Contact forces on a line: energy bounds for AAAABBB with masses 1 : 1

Particles on a continuous line, at zero total momentum, have H = Σpᵢ²/2mᵢ − Σgᵢⱼ δ(xᵢ − xⱼ), with ħ = 1, masses m_A = 1 and m_B = 1, and couplings g_AA = 3, g_AB = 4 and g_BB = 1. Like particles are bosons. Bound the bottom E of the spectrum of AAAABBB, and test its stability.

Bounds given as decimals are rounded outwards (lower ones down, upper ones up), and decimal values of ε down. Percentages come from the printed numbers.

Pairs. If the kinetic energy is shared out as Σaᵢⱼpᵢⱼ², with pᵢⱼ conjugate to xᵢ − xⱼ, each attractive pair contributes at least −g²/4a. With μ the reduced mass, the naive a = 1/(12μ) drops the pairs' overall motion, and Hall and Post's a = (mᵢ + mⱼ)/(2μΣm) does not. Their optimized version also mixes spectators' momenta into each pᵢⱼ (particles are numbered alphabetically). Percentages are gaps to the best upper bound, relative to its size.
The attractive pairs AA, AB and BB get a = (1/6, 1/6, 1/6) and E ≥ 6 × (−27/2) + 12 × (−24) + 3 × (−3/2) = −747/2 (144%), or a = (2/7, 2/7, 2/7) and E ≥ 6 × (−63/8) + 12 × (−14) + 3 × (−7/8) = −1743/8 (42%). With p₁₂ = (p₁ − p₂)/2, p₁₅ = (p₁ − p₅)/2 + (1/70)(p₂ + p₃ + p₄) + (2/35)(p₆ + p₇) and p₅₆ = (p₅ − p₆)/2, the shares can be a = (0.2537, 0.3479, 0.09057), rounded down, and E ≥ −199.5 (30%).

Orderings. Cut space into the orderings of the particles, and split each contact's g into shares y and y′ for the two orderings that meet there. In one ordering, give the particles numbers u that step up by y from left to right. Completing the squares |∂ᵢΨ + 2mᵢuᵢΨ|², with Σmu shifted to 0, absorbs those shares and leaves the energy ε = −2[Σmu² − (Σmu)²/Σm], so E ≥ min ε. One choice is y = g/2. Another is Barta's, 2mᵢuᵢ = −∂ᵢ ln ψ for ψ = exp(−Σκᵢⱼ|xᵢ − xⱼ|) with κ = μg, and then ε is ψ's local energy. Mirror images are counted together.
Here κ = 3/2 (AA), 2 (AB) and 1/2 (BB).
ordering | ε for y = g/2 | 2mu from ψ | its ε
AAAABBB | −706/7 | −21/2, −15/2, −9/2, −3/2, 7, 8, 9 | −383/2
AAABABB | −163 | −21/2, −15/2, −9/2, 3, 5/2, 8, 9 | −347/2
AAABBAB | −934/7 | −21/2, −15/2, −9/2, 3, 4, 13/2, 9 | −335/2
AAABBBA | −649/7 | −21/2, −15/2, −9/2, 3, 4, 5, 21/2 | −347/2
AABAABB | −1118/7 | −21/2, −15/2, −1, −1/2, 5/2, 8, 9 | −319/2
AABABAB | −1487/7 | −21/2, −15/2, −1, −1/2, 4, 13/2, 9 | −307/2
AABABBA | −1118/7 | −21/2, −15/2, −1, −1/2, 4, 5, 21/2 | −319/2
AABBAAB | −934/7 | −21/2, −15/2, −1, 0, 7/2, 13/2, 9 | −303/2
AABBABA | −1049/7 | −21/2, −15/2, −1, 0, 7/2, 5, 21/2 | −315/2
AABBBAA | −90 | −21/2, −15/2, −1, 0, 1, 15/2, 21/2 | −335/2
ABAAABB | −1049/7 | −21/2, −5, −7/2, −1/2, 5/2, 8, 9 | −299/2
ABAABAB | −1406/7 | −21/2, −5, −7/2, −1/2, 4, 13/2, 9 | −287/2
ABAABBA | −1049/7 | −21/2, −5, −7/2, −1/2, 4, 5, 21/2 | −299/2
ABABAAB | −1433/7 | −21/2, −5, −7/2, 0, 7/2, 13/2, 9 | −283/2
ABABABA | −224 | −21/2, −5, −7/2, 0, 7/2, 5, 21/2 | −295/2
ABBAAAB | −934/7 | −21/2, −5, −4, 1/2, 7/2, 13/2, 9 | −287/2
BAAAABB | −934/7 | −9, −13/2, −7/2, −1/2, 5/2, 8, 9 | −287/2
BAAABAB | −1279/7 | −9, −13/2, −7/2, −1/2, 4, 13/2, 9 | −275/2
BAABAAB | −186 | −9, −13/2, −7/2, 0, 7/2, 13/2, 9 | −271/2
Halving is limited by ABABABA, where u = (0, 2, 4, 6, 8, 10, 12) and E ≥ −2[364 − 42²/7] = −224 (46%). Barta's choice is limited by AAAABBB, and gives E ≥ −383/2 (25%).

Best shares. Maximizing min ε, with y + y′ ≥ g at each contact, is a convex problem, whose solution is rounded here. The last column compares its multipliers with the orderings' probabilities in the best one-term trial state shown below, each rounded so that they add up to 1.
ordering | y | ε | probability
AAAABBB | 1.5, 1.5, 1.5, 3.409, 0.5, 0.5 | −153.6 | 0.048 / 0.036
AAABABB | 1.5, 1.5, 2.918, 0.591, 2.258, 0.5 | −153.6 | 0.053 / 0.044
AAABBAB | 1.5, 1.5, 3.093, 0.5, 1.742, 1.213 | −153.6 | 0.054 / 0.049
AAABBBA | 1.5, 1.5, 3.273, 0.5, 0.5, 2.787 | −153.6 | 0.049 / 0.042
AABAABB | 1.5, 2.495, 1.082, 1.5, 2.413, 0.5 | −153.6 | 0.057 / 0.052
AABABAB | 1.5, 2.627, 0.907, 1.867, 1.587, 1.315 | −153.6 | 0.059 / 0.057
AABABBA | 1.5, 2.773, 0.727, 2.098, 0.5, 2.685 | −153.6 | 0.053 / 0.049
AABBAAB | 1.5, 2.78, 0.5, 2.133, 1.5, 1.46 | −153.6 | 0.058 / 0.059
AABBABA | 1.5, 2.924, 0.5, 1.902, 0.948, 2.54 | −153.6 | 0.054 / 0.051
AABBBAA | 1.5, 3.052, 0.5, 0.5, 3.052, 1.5 | −153.6 | 0.024 / 0.022
ABAAABB | 2.119, 1.505, 1.5, 1.5, 2.545, 0.5 | −153.6 | 0.060 / 0.061
ABAABAB | 2.219, 1.373, 1.5, 2.042, 1.455, 1.41 | −153.6 | 0.062 / 0.067
ABAABBA | 2.337, 1.227, 1.5, 2.274, 0.5, 2.59 | −153.6 | 0.057 / 0.057
ABABAAB | 2.328, 1.22, 1.547, 1.958, 1.5, 1.554 | −153.6 | 0.062 / 0.069
ABABABA | 2.446, 1.076, 1.726, 1.726, 1.076, 2.446 | −153.5 | 0.029 / 0.029
ABBAAAB | 2.472, 0.5, 2.453, 1.5, 1.5, 1.663 | −153.6 | 0.061 / 0.067
BAAAABB | 1.881, 1.5, 1.5, 1.5, 2.692, 0.5 | −153.6 | 0.062 / 0.071
BAAABAB | 1.781, 1.5, 1.5, 2.223, 1.308, 1.528 | −153.6 | 0.065 / 0.078
BAABAAB | 1.672, 1.5, 1.777, 1.777, 1.5, 1.672 | −153.6 | 0.033 / 0.040
So E ≥ −153.6, and with six decimals in y, E ≥ −153.55 (0.18%, 0.2 s).

Upper bounds. The state exp(−Σ c × gap between neighbours) is continuous if each rate c depends only on the two groups that the gap separates, and an ordering then has weight Π1/c, as does its mirror image.
Barta's ψ has c = 21/2 (A|AAABBB), 9 (B|AAAABB), 18 (AA|AABBB), 31/2 (AB|AAABB), 17 (BB|AAAAB), 45/2 (AAA|ABBB), 19 (AAB|AABB), 39/2 (ABB|AAAB) and 24 (BBB|AAAA), and the weighted mean of its ε gives E ≤ −152.7. A sum of six such terms gives −153.28 (13 s).

Result. The same method bounds the fragments, whose energies are the break-up thresholds. For the whole cluster, −153.55 ≤ E ≤ −153.28. The thresholds obey E(AAAABB) ≥ −102.08, E(AAABBB) ≥ −92.08, E(AAABB) + E(AB) ≥ −62.66 and E(AAAAB) + E(BB) ≥ −58.48, and the rest are no lower than the last, so AAAABBB is stable by at least 51.